Is Seidl's plan optimal for two particles with a Lorentzian repulsion?

On a continuous line, the unit cells from x = 0 to 9 have constant densities ρ = A 0.35, B 0.45, C 0.35, D 0.25, E 0.2, F 0.15, G 0.1, H 0.1, J 0.05. Pairs at distance d repel with w = 90.25/(d² + 90.25). V is the least mean repulsion of any plan, a joint distribution of the 2 positions with density ρ.

Bounds on V are rounded outwards (lower ones down, upper ones up), and percentages come from the printed numbers. Numbers after “at least” are rounded down, and those after “within” up, as is the constant κ.

With ∫xρ = 6.15 and ∫x²ρ ≈ 28.57, the mean d² of a pair is at most 2(28.57 − 37.82/2) ≈ 19.3, which would need a fixed centre of mass. As w is falling and convex in d², V ≥ 0.823.

The running totals of ρ are 0.35, 0.8, 1.15, 1.4, 1.6, 1.75, 1.85, 1.95, 2. Seidl's plan puts particles where they reach t and t + 1, for t uniform in (0, 1), moving linearly through
t | positions | repulsion, at the unrounded positions
0 | 0, 2.57 | 0.932
0.15 | 0.43, 3 | 0.932
0.35 | 1, 3.8 | 0.920
0.4 | 1.11, 4 | 0.915
0.6 | 1.56, 5 | 0.884
0.75 | 1.89, 6 | 0.842
0.8 | 2, 6.5 | 0.817
0.85 | 2.14, 7 | 0.793
0.95 | 2.43, 8 | 0.744
1 | 2.57, 9 | 0.686
Integrating over t gives V ≤ 0.8746183. The plan would be optimal if w were convex in d, but w is concave below d ≈ 5.48. The tangent at d = 9.5 stays under w down to 0, and using it on that stretch makes w convex and gives V ≥ 0.8139097. The two differ because neighbours come within 2.58.

A plan on cell centres becomes a continuous one, with the same distances, when all particles slide together across their cells. This one gives V ≤ 0.8590:
probability | cells | d | repulsion, rounded
0.15 | AF | 5 | 0.7831
0.1 | AG | 6 | 0.7149
0.1 | AH | 7 | 0.6481
0.2 | BD | 2 | 0.9576
0.2 | BE | 3 | 0.9093
0.05 | BJ | 7 | 0.6481
0.15 | CC | 0 | 1.0000
0.05 | CD | 1 | 0.9890

For a lower bound, take any plan and round each coordinate up or down at random, independently and without bias, to a mesh of spacing h. That adds a variance of h²/6 on average, so if w″ ≤ κ the repulsion rises by at most κh²/6 for each pair. Here w″ peaks at d² = 90.25, and κ = 0.00555 suffices. Whatever the plan, each cell's weight goes equally to its ends, giving node occupations m. So for any potential u on the nodes, the rounded plan costs at least the mesh bound, Σmu + min(repulsion − Σu), minimized over all their configurations. For h = 1, with an optimal u rounded:
x = 0, 1, 2, 3, 4, 5, 6, 7, 8, 9: m = 0.175, 0.4, 0.4, 0.3, 0.225, 0.175, 0.125, 0.1, 0.075, 0.025; u = 0.2298, 0.2965, 0.3448, 0.3557, 0.3242, 0.2643, 0.1965, 0.1298, 0.063, 0
Rounded down, Σmu is 0.56491 and the minimum is 0.28851, with particles at 0 and 7.

Finer meshes, with upper bounds from sliding plans across cells of side h (the best of which stands for V in gap/V), give
h | nodes | mesh bound | κh²/6, rounded up | V ≥ | V ≤ | gap/V | time
1 | 10 | 0.8534 | 0.0010 | 0.8524 | 0.8590 | 0.77% | 0.01 s
1/2 | 19 | 0.85548 | 0.00024 | 0.85524 | 0.85690 | 0.19% | <0.01 s
1/4 | 37 | 0.85597 | 0.00006 | 0.85591 | 0.85634 | 0.050% | 0.01 s
1/8 | 73 | 0.856094 | 0.000015 | 0.856079 | 0.856182 | 0.012% | 0.02 s
1/16 | 145 | 0.8561264 | 0.0000037 | 0.8561227 | 0.8561488 | 0.0030% | 0.06 s
1/32 | 289 | 0.8561344 | 0.0000010 | 0.8561334 | 0.8561402 | 0.00079% | 0.1 s

In the finest mesh plan, particles can coincide, and the centre of mass has variance 0.37, against 1.4 in Seidl's. A particle's mean distance to its nearest neighbour, by its cell, is (uncertified)
cell | A | B | C | D | E | F | G | H | J
Seidl's plan | 2.64 | 3.46 | 4.12 | 2.72 | 3.17 | 3.78 | 4.49 | 5.21 | 6.00
mesh plan | 5.94 | 2.98 | 0.51 | 1.66 | 3.17 | 5.13 | 6.08 | 6.72 | 7.43

The best of these bounds are 0.8561334 ≤ V ≤ 0.8561402, so Seidl's plan is too high by at least 2.1%. Changing the range in w = s/(d² + s), and taking the better of the mesh h = 1/16 and the bounds from Seidl's plan:
s | V ≥ | V ≤ | Seidl's plan | which is
9 | 0.442589 | 0.442621 | 0.442621 | within 0.0073%, but not proved optimal
30.25 | 0.7010 | 0.7011 | 0.7118 | too high by at least 1.5%
225 | 0.9307 | 0.9308 | 0.9444 | too high by at least 1.4%
812.25 | 0.97854 | 0.97856 | 0.98370 | too high by at least 0.52%